Landau levels with both Rashba and Dresselhaus coupling

An electron in the continuum plane has H = ½π² + 0.2(σ_xπ_y − σ_yπ_x) + 0.8(σ_xπ_x − σ_yπ_y), with π = p + ½(−y, x) for a field B = 1, Pauli matrices σ and ħ = m = e = 1. With n the Landau index, the parity (−1)ⁿσ_z is conserved. Enclose E, the second Landau level of parity −1.

Bounds, including intermediate ones, are rounded outwards (lower ones down, upper ones up). Relative gaps and percentages come from the printed numbers.

The state (n, σ_z) has energy (n + ½). The Rashba term joins (n, ↑) to (n + 1, ↓), with the squared element 2·1·0.2²(n + 1) = 0.08(n + 1). The Dresselhaus term joins (n, ↓) to (n + 1, ↑), with 1.28(n + 1). The sector is a chain with energies aᵢ and bonds bᵢ from i to i + 1:
i | n, spin | aᵢ | bᵢ²
0 | 0, ↓ | 0.5 | 1.28
1 | 1, ↑ | 1.5 | 0.16
2 | 2, ↓ | 2.5 | 3.84
3 | 3, ↑ | 3.5 | 0.32
4 | 4, ↓ | 4.5 | 6.4
5 | 5, ↑ | 5.5 | 0.48
6 | 6, ↓ | 6.5 | 8.96
7 | 7, ↑ | 7.5 | 0.64
8 | 8, ↓ | 8.5 | 11.52
9 | 9, ↑ | 9.5 | 0.8

Cutting the chain gives upper bounds. For lower bounds, Cauchy–Schwarz trades each bond b of the tail for shifts −w and −b²/w of its two sites. If the tail then stays above ε, there are at most as many levels below ε as negative pivots dᵢ = aᵢ − ε − bᵢ²/dᵢ₊₁.

Keep 4 sites, with w alternating between 0.16 and 1.5 from b₃ on. Site 4 becomes 4.5 − 1.5 − 0.32/0.16 ≥ 1.000, and site 5 becomes 5.5 − 0.16 − 6.4/1.5 ≥ 1.073. Every two sites these rise by 1.0 and 0.29. At ε = 0.890:
  d₃ = 2.61 − 0.16 ≈ 2.45
  d₂ = 1.61 − 3.84/2.45 ≈ 0.042653
  d₁ = 0.61 − 0.16/0.042653 ≈ −3.1412
  d₀ = −0.39 + 1.28/3.1412 ≈ 0.017
With one negative pivot, E ≥ 0.890. The plain cut at ε = 0.949 has
  d₃ = 2.551
  d₂ = 1.551 − 3.84/2.551 ≈ 0.0457
  d₁ = 0.551 − 0.16/0.0457 ≈ −2.95
  d₀ = −0.449 + 1.28/2.95 ≈ −0.015
With two negative pivots, E ≤ 0.949.

Keep 8 sites, with w alternating between 0.11 and 1.4 from b₇ on. Site 8 becomes 8.5 − 1.4 − 0.64/0.11 ≥ 1.2818181, and site 9 becomes 9.5 − 0.11 − 11.52/1.4 ≥ 1.1614285. Every two sites these rise by 0.55 and 0.17. At ε = 0.8957163:
  d₇ = 6.6042837 − 0.11 ≈ 6.4942837
  d₆ = 5.6042837 − 8.96/6.4942837 ≈ 4.22460883
  d₅ = 4.6042837 − 0.48/4.22460883 ≈ 4.490663713
  d₄ = 3.6042837 − 6.4/4.490663713 ≈ 2.179104615
  d₃ = 2.6042837 − 0.32/2.179104615 ≈ 2.4574343942
  d₂ = 1.6042837 − 3.84/2.4574343942 ≈ 0.0416784036
  d₁ = 0.6042837 − 0.16/0.0416784036 ≈ −3.23463493
  d₀ = −0.3957163 + 1.28/3.23463493 ≈ 0.00000069
With one negative pivot, E ≥ 0.8957163. The plain cut at ε = 0.8957210 has
  d₇ = 6.604279
  d₆ = 5.604279 − 8.96/6.604279 ≈ 4.24758283
  d₅ = 4.604279 − 0.48/4.24758283 ≈ 4.491273552
  d₄ = 3.604279 − 6.4/4.491273552 ≈ 2.179293431
  d₃ = 2.604279 − 0.32/2.179293431 ≈ 2.4574424173
  d₂ = 1.604279 − 3.84/2.4574424173 ≈ 0.0416788052
  d₁ = 0.604279 − 0.16/0.0416788052 ≈ −3.23460264
  d₀ = −0.395721 + 1.28/3.23460264 ≈ −0.000000059
With two negative pivots, E ≤ 0.8957210.

In exact arithmetic, with gaps relative to the cyclotron energy 1:
sites | first w | lower | upper | relative gap | seconds
2 | 0.51 | 0.5 | 2.3 | 1.8 | 0.03
3 | 1.6 | 0.8 | 2.1 | 1.3 | 0.03
4 | 0.16 | 0.890 | 0.949 | 0.059 | 0.04
5 | 1.5 | 0.893 | 0.917 | 0.024 | 0.04
6 | 0.12 | 0.89566 | 0.89655 | 8.9e-4 | 0.04
8 | 0.11 | 0.8957163 | 0.8957210 | 4.7e-6 | 0.04
10 | 0.1 | 0.895716662 | 0.895716675 | 1.3e-8 | 0.04

The eigenstate's weights on sites 0 to 7 are about 0.0495, 0.0061, 0.5579, 0.3547, 0.0239, 0.0076, 2.0e-4 and 4.3e-5 (uncertified). They give ⟨σ_z⟩ ≈ −0.263. Second-order perturbation theory from site 1 gives 1.5 + 1.28/1 − 0.16/1 ≈ 2.620, which is above the best upper bound by 172% of 1.

The first three levels of each parity:
parity | level | lower | upper
+1 | 1 | 0.13972 | 0.13973
+1 | 2 | 0.62837 | 0.62838
+1 | 3 | 1.61011 | 1.61012
−1 | 1 | −0.26537 | −0.26536
−1 | 2 | 0.89571 | 0.89572
−1 | 3 | 2.22697 | 2.22698
The ground level has parity −1, and the first gap lies between 0.40508 and 0.40510.